Is the CCSD density matrix that of any state? HSC⁺ with C–S at 1.9 Å, (8e, 8o)

The model geometry is Cs, with these bond lengths in Å: C–S 1.60; S–H 1.42. Angle: H–S–C 69°. From there C–S is set to 1.9 Å, the pieces moving rigidly. H is the Coulomb Hamiltonian of 8 electrons in the 8 natural orbitals of a ¹A′ CASSCF/cc-pVDZ solution, with 7 inner orbitals (6 a′, 1 a″) kept full. This finite model is defined by its integrals in double precision, and its lower bounds say nothing about the continuum.

Orbitals (Cs labels; main atomic weights):
1 (a′): σ(C–S, S–H); S 3p 51%, C 2s 21%
2 (a′): σ(C–S, S–H); S 3p 45%, C 2s 28%
3 (a′): on C; C 2s 43%, C 2p 39%
4 (a″): π(C–S); S 3p 70%, C 2p 29%
5 (a″): π*(C–S); C 2p 70%, S 3p 29%
6 (a′): in-plane π*(C–S); C 2p 75%, S 3p 20%
7 (a′): σ*(C–S); C 2p 61%, S 3p 26%
8 (a′): σ*(S–H); H 1s 50%, S 3p 34%

The determinant Φ with occupations |22220000⟩ lies at −435.4670 hartree. E is H's lowest singlet eigenvalue, in millihartree (mEh) from there, and −E will be called the correlation energy. Which positivity conditions do the CCSD moments break, and does that take the CCSD energy below E?

Energy bounds are rounded outwards (lower ones down, upper ones up), and the Hartree–Fock, MP2, CCSD and CCSD(T) energies towards E. The bounds' gaps, and the percentages that follow, come from the printed numbers.

⟨H⟩ is linear in the one- and two-electron density matrices (the moments), so its minimum under conditions that every state obeys is a lower bound, here certified in interval arithmetic. The minimizing moments are called the optimum. With annihilators a, occupations n = a†a and their total N, ⟨B†B⟩ ≥ 0 for any linear combination B of monomials aa (D), a†a† (Q) or a†a (G). For aaa (T1) or a†aa (T2), the three-electron terms cancel in ⟨B†B + BB†⟩ ≥ 0. The moments are spin-invariant, and obey the sum rules ⟨X(N − 8)⟩ = ⟨XS_z⟩ = 0 for X = 1 or a†a.

Full CI (924 ¹A′ functions) gives a state Ψ with the leading weights |22220000⟩ 0.862, |22202000⟩ 0.030, |22020200⟩ 0.012, |22111010⟩ 0.010, |21211100⟩ 0.0085, |22020020⟩ 0.0081. Ψ proves E ≤ −142.073 and is numerically exact, so a lower bound's gap to that is its own slack. MP2, CCSD (iterated from the CISD amplitudes) and CCSD(T) are floating-point values for the same H, on the restricted Hartree–Fock solution that Φ relaxes to. Its HOMO–LUMO gap is 0.46 hartree. In mEh from Φ, it lies at −7.173, MP2 at −105.323, CCSD at −133.956 and CCSD(T) at −140.731.

The CCSD moments are symmetrized matrix elements between its left (Λ) and right states. They obey the sum rules and give its energy, but since the two states differ, squares need not be positive. Like the optima, they are uncertified. In this selection, n with no arrow counts both spins, and S is an orbital's spin.
rounded mean of | Ψ | CCSD | DQG+T1+T2 | DQG
n₁ | 1.960 | 1.964 | 1.958 | 1.946
n₂ | 1.949 | 1.955 | 1.947 | 1.935
n₃ | 1.907 | 1.915 | 1.902 | 1.873
n₄ | 1.890 | 1.926 | 1.885 | 1.862
n₅ | 0.124 | 0.088 | 0.129 | 0.151
n₆ | 0.073 | 0.064 | 0.077 | 0.102
n₇ | 0.068 | 0.061 | 0.072 | 0.084
n₈ | 0.029 | 0.028 | 0.030 | 0.047
a†₅↑a†₅↓a₄↓a₄↑ | −0.173 | −0.144 | −0.173 | −0.185
a†₆↑a†₆↓a₃↓a₃↑ | −0.111 | −0.108 | −0.114 | −0.132
a†₇↑a†₇↓a₃↓a₃↑ | −0.093 | −0.090 | −0.095 | −0.111
S₄·S₅ | −0.023 | −0.020 | −0.024 | −0.019
S₃·S₇ | −0.011 | −0.009 | −0.011 | −0.013

An eigenvalue is the least value of a condition's mean square over B with coefficients of norm 1. For the CCSD moments:
condition | eigenvalue | its operator B
D | −0.00048 | 0.69 a₅↓a₅↑ − 0.52 a₆↓a₆↑ − 0.39 a₇↓a₇↑ − 0.19 a₇↓a₆↑ + 0.19 a₇↑a₆↓ + …
Q | −0.00066 | 0.95 a†₄↑a†₄↓ − 0.15 a†₃↑a†₃↓ + 0.13 a†₅↑a†₅↓ + 0.12 a†₂↑a†₃↓ − 0.12 a†₂↓a†₃↑ + …
G | −0.00087 | 0.50 a†₄↑a₅↑ + 0.50 a†₄↓a₅↓ − 0.33 a†₃↑a₇↑ − 0.33 a†₃↓a₇↓ + 0.19 a†₃↑a₆↑ + …
T1 | above −10⁻⁵ | –
T2 | −0.0014 | 0.45 n₅↑a₄↑ − 0.25 n₄↓a₄↑ + 0.25 a†₅↓a₅↑a₄↓ − 0.21 a†₃↑a₇↑a₄↑ + 0.20 n₅↓a₄↑ + …

CCSD violates D, for example on orbitals 2 [σ(C–S, S–H)], 3 [on C], 4 [π(C–S)], 5 [π*(C–S)] and 6 [in-plane π*(C–S)]. Take B₁ = a₄↑a₂↑, B₂ = a₄↑a₃↑ and B₃ = a₆↑a₅↑.
rounded mean of | Ψ | CCSD
B₁†B₁ = n₂↑n₄↑ | 0.92287 | 0.94129
B₂†B₂ = n₃↑n₄↑ | 0.90473 | 0.92282
B₃†B₃ = n₅↑n₆↑ | 0.00531 | 0.00146
B₁†B₂ = n₄↑a†₂↑a₃↑ | 0.00197 | 0.00182
B₁†B₃ = a†₂↑a†₄↑a₆↑a₅↑ | −0.03528 | −0.02923
B₂†B₃ = a†₃↑a†₄↑a₆↑a₅↑ | −0.02865 | −0.02657
For B = B₁ + B₂ + 28B₃, the last column gives ⟨B†B⟩ = 0.94129 + 0.92282 + 784×0.00146 + 2×0.00182 − 56×0.02923 − 56×0.02657 = −0.11241, against 2.41450 in Ψ.

CCSD violates Q, for example on orbitals 1 [σ(C–S, S–H)], 4 [π(C–S)] and 5 [π*(C–S)]. Take B₁ = a†₅↑a†₅↓, B₂ = a†₄↑a†₄↓ and B₃ = a†₁↑a†₁↓.
rounded mean of | Ψ | CCSD
B₁†B₁ = (1−n₅↑)(1−n₅↓) = 1 − n₅↑ − n₅↓ + n₅↑n₅↓ | 0.92009 | 0.94111
B₂†B₂ = (1−n₄↑)(1−n₄↓) = 1 − n₄↑ − n₄↓ + n₄↑n₄↓ | 0.03730 | 0.02208
B₃†B₃ = (1−n₁↑)(1−n₁↓) = 1 − n₁↑ − n₁↓ + n₁↑n₁↓ | 0.00706 | 0.00647
B₁†B₂ = a₅↓a₅↑a†₄↑a†₄↓ = a†₄↑a†₄↓a₅↓a₅↑ | −0.17316 | −0.14402
B₁†B₃ = a₅↓a₅↑a†₁↑a†₁↓ = a†₁↑a†₁↓a₅↓a₅↑ | −0.01897 | −0.01938
B₂†B₃ = a₄↓a₄↑a†₁↑a†₁↓ = a†₁↑a†₁↓a₄↓a₄↑ | 0.00471 | 0.00446
For B = B₁ + 7B₂ − 2B₃, the last column gives ⟨B†B⟩ = 0.94111 + 49×0.02208 + 4×0.00647 − 14×0.14402 + 4×0.01938 − 28×0.00446 = −0.01473, against 0.29579 in Ψ.

CCSD violates G, for example on orbitals 2 [σ(C–S, S–H)], 4 [π(C–S)], 5 [π*(C–S)] and 7 [σ*(C–S)]. Take B₁ = a†₅↑a₄↓, B₂ = a†₄↑a₅↓ and B₃ = a†₂↑a₇↓.
rounded mean of | Ψ | CCSD
B₁†B₁ = n₄↓(1−n₅↑) = n₄↓ − n₄↓n₅↑ | 0.92060 | 0.94147
B₂†B₂ = (1−n₄↑)n₅↓ = n₅↓ − n₄↑n₅↓ | 0.03781 | 0.02244
B₃†B₃ = (1−n₂↑)n₇↓ = n₇↓ − n₂↑n₇↓ | 0.00644 | 0.00540
B₁†B₂ = a†₄↓a₅↑a†₄↑a₅↓ = −a†₄↑a†₄↓a₅↓a₅↑ | 0.17316 | 0.14402
B₁†B₃ = a†₄↓a₅↑a†₂↑a₇↓ = −a†₂↑a†₄↓a₇↓a₅↑ | 0.01411 | 0.01457
B₂†B₃ = a†₅↓a₄↑a†₂↑a₇↓ = −a†₂↑a†₅↓a₇↓a₄↑ | 0.00422 | 0.00397
For B = B₁ − 7B₂ + 2B₃, the last column gives ⟨B†B⟩ = 0.94147 + 49×0.02244 + 4×0.00540 − 14×0.14402 + 4×0.01457 − 28×0.00397 = −0.00653, against 0.31309 in Ψ.

The lower bounds L are:
conditions | L | gap over −E | seconds
DQ | −1880.245 | 1223% | 0.4
DQG | −168.401 | 19% | 0.6
DQG+T1 | −152.645 | 7.4% | 1.4
DQG+T1+T2 | −143.927 | 1.3% | 9.0
Each comes with an identity ⟨H⟩ − L = a sum of squares, which holds for any moments that obey the sum rules. Split by condition, the certificates found give, in mEh:
certificate | moments | D | Q | G | T1 | T2 | rounding | ⟨H⟩ − L
DQ | Ψ | 865.375 | 872.797 | – | – | – | 0.000 | 1738.172
DQ | CCSD | 869.184 | 877.106 | – | – | – | −0.001 | 1746.289
DQG | Ψ | 2.414 | 4.193 | 19.719 | – | – | 0.002 | 26.328
DQG | CCSD | 2.372 | 5.424 | 26.649 | – | – | 0.000 | 34.445
DQG+T1 | Ψ | 0.307 | 1.070 | 4.684 | 4.510 | – | 0.001 | 10.572
DQG+T1 | CCSD | 0.565 | 1.593 | 12.084 | 4.448 | – | −0.001 | 18.689
DQG+T1+T2 | Ψ | 0.030 | 0.037 | 0.623 | 0.030 | 1.133 | 0.001 | 1.854
DQG+T1+T2 | CCSD | 0.085 | 0.143 | 2.824 | 0.044 | 6.876 | −0.001 | 9.971

CCSD is at least 8.117 mEh above E (about 5.7% of −E), although no state has its moments. CCSD(T) is at least 1.342 mEh above E (about 0.94% of −E). MP2 is at least 36.750 mEh above E (about 26% of −E).